The mixture A₅B₃C₃ in a one-dimensional trap, with contact forces

Five bosons A of mass 6, three bosons B of mass 4 and three bosons C of mass 1 move in ℝ, each with p²/2m + ½mx² (ħ = ω = 1). A pair at distance r has V = −0.25δ(r) for AA, V = 0.25δ(r) for AB, V = δ(r) for AC, V = 0.25δ(r) for BB, V = −0.75δ(r) for BC and V = 0.25δ(r) for CC. E is the ground-state energy.

Bounds, including those on the pairs' levels, are rounded outwards (lower ones down, upper ones up). The gap and percentages come from the printed numbers.

The total mass is 30 + 12 + 3 = 45. Post's identity makes H − 1/2 a sum of pair terms ½wp² + ½kr² + V, with k = mm′/45 and w = (m + m′)²/(45mm′). For gδ(r) the lowest level is η√(wk), where 2Γ(¾ − η/2)/Γ(¼ − η/2) = −γ and γ = g/(w³k)^¼.
pair | number | k | w | √(wk) | γ | η | level ≥
AA | 10 | 4/5 | 4/45 | 0.2667 | −1.6238 | −1.2368 | −0.3299
AB | 15 | 8/15 | 5/54 | 0.22222 | 1.7428 | 1.04586 | 0.2324
AC | 15 | 2/15 | 49/270 | 0.15556 | 5.9517 | 1.32534 | 0.2061
BB | 3 | 16/45 | 4/45 | 0.1778 | 1.989 | 1.0824 | 0.1924
BC | 9 | 4/45 | 5/36 | 0.11111 | −6.037384 | −18.21815 | −2.0243
CC | 3 | 1/45 | 4/45 | 0.04444 | 3.977 | 1.2520 | 0.0556
So E ≥ 0.5 − 10 × 0.3299 + 15 × 0.2324 + 15 × 0.2061 + 3 × 0.1924 − 9 × 2.0243 + 3 × 0.0556 = −13.6962.

The internal kinetic energy of A₅, B₃ and C₃ can be reshared, since any normalized mix of pᵢ − P/N, pⱼ − P′/N′ and two species' relative momentum is conjugate to r, with P and P′ their total momenta. A share s from N bosons of total mass M gives like pairs w = 4s/M, and n unlike pairs √w = Σ√(s(N − 1)²/Mn) + √((M + M′)²/45MM′n). A gives 0.895 (was 2/3) to AA, 0.069 (was 4/15) to AB and 0.036 (was 1/15) to AC; B gives 0.14 (was 2/3) to AB, 0.076 (was 4/15) to BB and 0.784 (was 1/15) to BC; C gives 0.085 (was 2/3) to AC, 0.906 (was 4/15) to BC and 0.009 (was 1/15) to CC (0.31 s to optimize).
pair | w, rounded down | √(wk) | γ | η | level ≥
AA | 0.895 × 2/15 ≥ 0.11933 | 0.3090 | −1.302 | −0.7343 | −0.2269
AB | [√(0.069 × 8/225) + √(0.14 × 1/45) + √(49/6750)]² ≥ 0.036293 | 0.13913 | 3.5182 | 1.22569 | 0.1705
AC | [√(0.036 × 8/225) + √(0.085 × 4/45) + √(121/6750)]² ≥ 0.065837 | 0.09369 | 12.732 | 1.4143 | 0.1325
BB | 0.076 × 1/3 ≥ 0.025333 | 0.09491 | 5.099 | 1.2996 | 0.1233
BC | [√(0.784 × 1/27) + √(0.906 × 4/27) + √(5/324)]² ≥ 0.43691 | 0.19707 | −2.55597 | −3.22956 | −0.6365
CC | 0.009 × 4/3 ≥ 0.012000 | 0.01633 | 17.86 | 1.4382 | 0.0234
Now E ≥ 0.5 − 10 × 0.2269 + 15 × 0.1705 + 15 × 0.1325 + 3 × 0.1233 − 9 × 0.6365 + 3 × 0.0234 = −2.5124.

From above take exp(−½Σar²), with a = 2.45 for AA, 0.215 for AB, −0.0745 for AC, 0.248 for BB, 0.38 for BC and 0.0334 for CC. A pair has ⟨r²⟩ = (1/2)R and ⟨δ⟩ = 1/√(πR), where R is its resistance in a network of conductances a. Modes within A have stiffness 5 × 2.45 + 3 × 0.215 − 3 × 0.0745 = 12.6715, within B have stiffness 5 × 0.215 + 3 × 0.248 + 3 × 0.38 = 2.959 and within C have stiffness −5 × 0.0745 + 3 × 0.38 + 3 × 0.0334 = 0.8677. Energies are rounded up.
pair | R | (1/4)a(1/m + 1/m′) | (1/4)kR | ⟨V⟩ | all such pairs
AA | 2/12.6715 ≈ 0.1578 | 0.2042 | 0.0316 | −0.3550 | −1.1920
AB | (4/5)/12.6715 + (2/3)/2.959 + 1/1.565 ≈ 0.9274 | 0.0224 | 0.1237 | 0.1465 | 4.3890
AC | (4/5)/12.6715 + (2/3)/0.8677 + 1/0.5423 ≈ 2.675 | −0.0217 | 0.0892 | 0.3450 | 6.1875
BB | 2/2.959 ≈ 0.6759 | 0.0310 | 0.0601 | 0.1716 | 0.7881
BC | (2/3)/2.959 + (2/3)/0.8677 + 1/1.710 ≈ 1.578 | 0.1188 | 0.0351 | −0.3368 | −1.6461
CC | 2/0.8677 ≈ 2.305 | 0.0167 | 0.0129 | 0.0930 | 0.3678
With the centre of mass, E ≤ 9.3943.

So −2.5124 ≤ E ≤ 9.3943. The gap 11.9067 is 81% of the trial state's Σ|⟨V⟩| = 14.7, and resharing closed 48% of Post's. Gaussians of the unrounded widths overshoot the reshared levels by totals of 0.9251 for AA, 1.6423 for AB, 4.6178 for AC, 0.3533 for BB, 3.6360 for BC and 0.2514 for CC, leaving 0.4808 for the trial state's extra kinetic energy and rounding. Whether E is above the free 5.5 stays open.

Changing only AB gives:
V for AB | A's share to AB | Post | reshared | upper
−0.25δ(r) | 0.323 | −22.004 | −12.097 | 2.596
0.125δ(r) | 0.044 | −14.325 | −2.855 | 8.212
0.5δ(r) | 0.095 | −13.104 | −2.230 | 11.380